The order of the low levels of B₃¹³⁺ (line, R = 0.6 bohr)

Two electrons move in the continuum around fixed nuclei: B(1), B(2) and B(3) lie on a line in that order, with spacing R, where R = 0.6. In atomic units Ĥ = h₁ + h₂ + 1/r₁₂, with h = −∇²/2 − 5/r_B(1) − 5/r_B(2) − 5/r_B(3). Energies omit the nuclear repulsion, 2·25/0.6 + 25/1.2 ≈ 104.167. The point group is D∞h, of whose rotations about the z axis only multiples of 45° are used to sort the states. Levels are numbered 1¹Σg⁺, 2¹Σg⁺, … in each sector. How much of their order can be proved?

Bounds are rounded outwards (lower ones down, upper ones up). Gaps come from the printed numbers.

The states of h below −5.15 are counted by the eigenvalues above 1 of its Birman–Schwinger kernel. Expanding that in 1950 Sturmians, with a bound on the rest, shows that eigenvalue number 32 is at most 0.978, so there are only 31: 6×σg + 5×σu + 4×πu + 2×πg + 2×δg + δu + φu. Gaussian orbitals |i⟩ approximate those, and πg + πu + σg + σu more allow for correlation. Bounds on their residuals prove h ≥ Σ eᵢ|i⟩⟨i| − 5.15(1 − P), where P projects on all 37. These are the main ones used below, with their radius about the centre of charge, their mean inverse distance from each kind of centre (which shows where they sit) and their e:

orbital | √⟨r²⟩ | ⟨1/r_B(1)⟩ | ⟨1/r_B(2)⟩ | e
1σg | 0.392 | 1.98 | 4.47 | −29.929
1σu | 0.629 | 3.02 | 1.82 | −25.037
2σg | 0.631 | 2.86 | 2.80 | −21.720
1πu | 0.663 | 1.38 | 1.92 | −15.427
3σg | 0.89 | 1.22 | 1.59 | −12.387
1πg | 0.89 | 1.37 | 1.33 | −11.602
2σu | 1.0 | 1.39 | 1.46 | −10.847

Without repulsion a configuration has its bare energy, the sum of its e. A state with an electron outside P is only known to lie above −29.929 − 5.15 = −35.079, a ceiling on every bound from these orbitals. Bazley's projection restores part of the repulsion: by Cauchy–Schwarz, 1/r₁₂ is at least the operator that is (Q r₁₂ Q)⁻¹ on a set Q of configurations and 0 elsewhere, so that replacement lowers every level. Here Q holds all 1369 products, and the true Ĥ in the same space gives upper bounds (34 s). Each gap is relative to the level's distance below the one-electron ion at −29.921.

level | leading configuration (uncertified) | its bare energy | lower | upper | gap
1¹Σg⁺ | (1σg)² 98% | −29.929 − 29.929 = −59.858 | −57.439 | −57.228 | 0.77%
1³Σu⁺ | 1σg 1σu over 99% | −29.929 − 25.037 = −54.966 | −53.593 | −53.549 | 0.19%
1¹Σu⁺ | 1σg 1σu 99% | −29.929 − 25.037 = −54.966 | −52.928 | −52.730 | 0.87%
1³Σg⁺ | 1σg 2σg over 99% | −29.929 − 21.720 = −51.649 | −50.148 | −50.060 | 0.44%
2¹Σg⁺ | 1σg 2σg 77% | −29.929 − 21.720 = −51.649 | −49.681 | −49.448 | 1.2%
3¹Σg⁺ | (1σu)² 77% | −25.037 − 25.037 = −50.074 | −48.052 | −47.679 | 2.1%
2³Σu⁺ | 1σu 2σg over 99% | −25.037 − 21.720 = −46.757 | −45.629 | −45.573 | 0.36%
2¹Σu⁺ | 1σu 2σg 98% | −25.037 − 21.720 = −46.757 | −44.350 | −43.890 | 3.3%
1³Πu | 1σg 1πu over 99% | −29.929 − 15.427 = −45.356 | −43.877 | −43.824 | 0.38%
1¹Πu | 1σg 1πu 99% | −29.929 − 15.427 = −45.356 | −43.638 | −43.508 | 0.96%
4¹Σg⁺ | (2σg)² 83% | −21.720 − 21.720 = −43.440 | −41.651 | −41.391 | 2.3%
2³Σg⁺ | 1σg 3σg over 99% | −29.929 − 12.387 = −42.316 | −41.125 | −41.074 | 0.46%
5¹Σg⁺ | 1σg 3σg 84% | −29.929 − 12.387 = −42.316 | −41.008 | −40.839 | 1.5%
1³Πg | 1σg 1πg 98% | −29.929 − 11.602 = −41.531 | −40.336 | −40.276 | 0.58%
1¹Πg | 1σg 1πg 93% | −29.929 − 11.602 = −41.531 | −40.328 | −40.262 | 0.64%
3³Σu⁺ | 1σg 2σu 97% | −29.929 − 10.847 = −40.776 | −39.661 | −39.596 | 0.67%
3¹Σu⁺ | 1σg 2σu 93% | −29.929 − 10.847 = −40.776 | −39.560 | −39.407 | 1.6%
2³Πg | 1σu 1πu 98% | −25.037 − 15.427 = −40.464 | −39.165 | −39.116 | 0.53%
2¹Πg | 1σu 1πu 93% | −25.037 − 15.427 = −40.464 | −39.049 | −38.948 | 1.1%

The same calculation puts every other level at −38.313 or above, so exactly 8·1 + 3·2 + 5·3 + 3·6 = 47 states lie lower, counting each level's spin and spatial degeneracy. The proved order is 1¹Σg⁺ < 1³Σu⁺ < 1¹Σu⁺ < 1³Σg⁺ < 2¹Σg⁺ < 3¹Σg⁺ < 2³Σu⁺ < 2¹Σu⁺ < 1³Πu < 1¹Πu < 4¹Σg⁺ < 2³Σg⁺ < 5¹Σg⁺ < {1³Πg, 1¹Πg} < 3³Σu⁺ < 3¹Σu⁺ < 2³Πg < 2¹Πg, with overlapping enclosures in braces.

Separate Temple–Lehmann bounds with correlated Gaussians narrow 1¹Σg⁺ to [−57.2398784, −57.2398104], 1³Σu⁺ to [−53.5511074, −53.5510563] and 1¹Σu⁺ to [−52.7443374, −52.7442638].

Where one configuration makes up at least half of both a triplet and a singlet of the same symmetry, the best of these enclosures test Hund's rule. The means are those of the pure configuration in each spin:

configuration | levels | ⟨r₁₂⟩ | ⟨1/r₁₂⟩ | singlet − triplet | lower level
1σg 1σu | 1³Σu⁺, 1¹Σu⁺ | 0.807, 0.558 | 1.43, 2.32 | [0.8067189, 0.8068436] | triplet
1σg 2σg | 1³Σg⁺, 2¹Σg⁺ | 0.708, 0.636 | 1.58, 2.55 | [0.379, 0.700] | triplet
1σu 2σg | 2³Σu⁺, 2¹Σu⁺ | 1.05, 0.502 | 1.16, 2.90 | [1.223, 1.739] | triplet
1σg 1πu | 1³Πu, 1¹Πu | 0.753, 0.672 | 1.56, 1.92 | [0.186, 0.369] | triplet
1σg 3σg | 2³Σg⁺, 5¹Σg⁺ | 0.917, 0.905 | 1.26, 1.44 | [0.066, 0.286] | triplet
1σg 1πg | 1³Πg, 1¹Πg | 0.908, 0.900 | 1.28, 1.38 | [−0.052, 0.074] | undecided
1σg 2σu | 3³Σu⁺, 3¹Σu⁺ | 1.02, 1.00 | 1.24, 1.50 | [0.036, 0.254] | triplet
1σu 1πu | 2³Πg, 2¹Πg | 0.861, 0.849 | 1.35, 1.48 | [0.067, 0.217] | triplet